Envelope bounds from Coulomb and oscillator tangents

(a) A particle in three dimensions has H = −∇² + V with V = (1/2) ln r − 4/r (ħ²/2m = 1). E(n, ℓ) is the level with n radial nodes and angular momentum ℓ. Enclose E(0, 0), E(0, 1) and E(1, 2).
(b) As in (a), with V = 2 ln r − 4/r.

Bounds are rounded outwards (lower ones down, upper ones up). Percentage gaps come from the rounded numbers as printed.

(a) Here V′ = 1/(2r) + 4/r², and
  (r²V′)′ = 1/2 ≥ 0
  (V′/r)′ = −12/r⁴ − 1/r³ ≤ 0
So V is convex in −1/r and concave in r². It lies above each tangent A − Z/r, with levels A − Z²/(2n + 2ℓ + 2)², and below each tangent B + ω²r², with levels B + ω(4n + 2ℓ + 3).

E(0, 0). The best Coulomb contact solves r³V′ = 2, near r = 0.472. At r = 1/2, Z = r²V′ = 17/4 and A = V + rV′ = 1/2 − (1/2) ln 2, so E ≥ 1/2 − (1/2) ln 2 − (17/8)² > −4.37. For the oscillator r³V′ = 9/2 near 1.00. At r = 1, ω² = V′/(2r) = 9/4 and B = V − rV′/2 = −25/4, so E ≤ −25/4 + 3√(9/4) = −7/4 = −1.75.

E(0, 1). The best Coulomb contact solves r³V′ = 8, near r = 1.66. At r = 3/2, Z = r²V′ = 19/4 and A = V + rV′ = 1/2 + ln(3/2)/2, so E ≥ 1/2 + ln(3/2)/2 − (19/16)² > −0.71. For the oscillator r³V′ = 25/2 near 2.40. At r = 5/2, ω² = V′/(2r) = 21/125 and B = V − rV′/2 = ln(5/2)/2 − 53/20, so E ≤ ln(5/2)/2 − 53/20 + 5√(21/125) < −0.14.

E(1, 2). The best Coulomb contact solves r³V′ = 32, near r = 4.94. At r = 5, Z = r²V′ = 13/2 and A = V + rV′ = 1/2 + (1/2) ln 5, so E ≥ 1/2 + (1/2) ln 5 − (13/16)² > 0.64. For the oscillator r³V′ = 121/2 near 7.70. At r = 8, ω² = V′/(2r) = 1/128 and B = V − rV′/2 = (1/2) ln 8 − 1, so E ≤ (1/2) ln 8 − 1 + 11√(1/128) < 1.02.

The bounds, and their gap as a share of the state's kinetic energy, are
level | lower | upper | numerical (uncertified) | kinetic energy (uncertified) | gap
E(0, 0) | −4.37 | −1.75 | −4.248 | 4.49 | 58%
E(0, 1) | −0.71 | −0.14 | −0.647 | 1.46 | 39%
E(1, 2) | 0.64 | 1.02 | 0.727 | 0.653 | 58%

(b) Here V′ = 2/r + 4/r², and
  (r²V′)′ = 2 ≥ 0
  (V′/r)′ = −12/r⁴ − 4/r³ ≤ 0
So V is convex in −1/r and concave in r².

E(0, 0). The best Coulomb contact solves r³V′ = 2, near r = 0.414. At r = 2/5, Z = r²V′ = 24/5 and A = V + rV′ = 2 + 2 ln(2/5), so E ≥ 2 + 2 ln(2/5) − (12/5)² > −5.60. For the oscillator r³V′ = 9/2 near 0.803. At r = 1, ω² = V′/(2r) = 3 and B = V − rV′/2 = −7, so E ≤ −7 + 3√3 < −1.80.

E(0, 1). The best Coulomb contact solves r³V′ = 8, near r = 1.24. At r = 4/3, Z = r²V′ = 20/3 and A = V + rV′ = 2 + 2 ln(4/3), so E ≥ 2 + 2 ln(4/3) − (5/3)² = 2 ln(4/3) − 7/9 > −0.21. For the oscillator r³V′ = 25/2 near 1.69. At r = 3/2, ω² = V′/(2r) = 28/27 and B = V − rV′/2 = 2 ln(3/2) − 5, so E ≤ 2 ln(3/2) − 5 + 5√(28/27) < 0.91.

E(1, 2). The best Coulomb contact solves r³V′ = 32, near r = 3.12. At r = 3, Z = r²V′ = 10 and A = V + rV′ = 2 + 2 ln 3, so E ≥ 2 + 2 ln 3 − (5/4)² = 7/16 + 2 ln 3 > 2.63. For the oscillator r³V′ = 121/2 near 4.59. At r = 5, ω² = V′/(2r) = 7/125 and B = V − rV′/2 = 2 ln 5 − 11/5, so E ≤ 2 ln 5 − 11/5 + 11√(7/125) < 3.63.

The bounds, and their gap as a share of the state's kinetic energy, are
level | lower | upper | numerical (uncertified) | kinetic energy (uncertified) | gap
E(0, 0) | −5.60 | −1.80 | −5.146 | 5.82 | 65%
E(0, 1) | −0.21 | 0.91 | 0.029 | 2.61 | 43%
E(1, 2) | 2.63 | 3.63 | 2.959 | 1.64 | 61%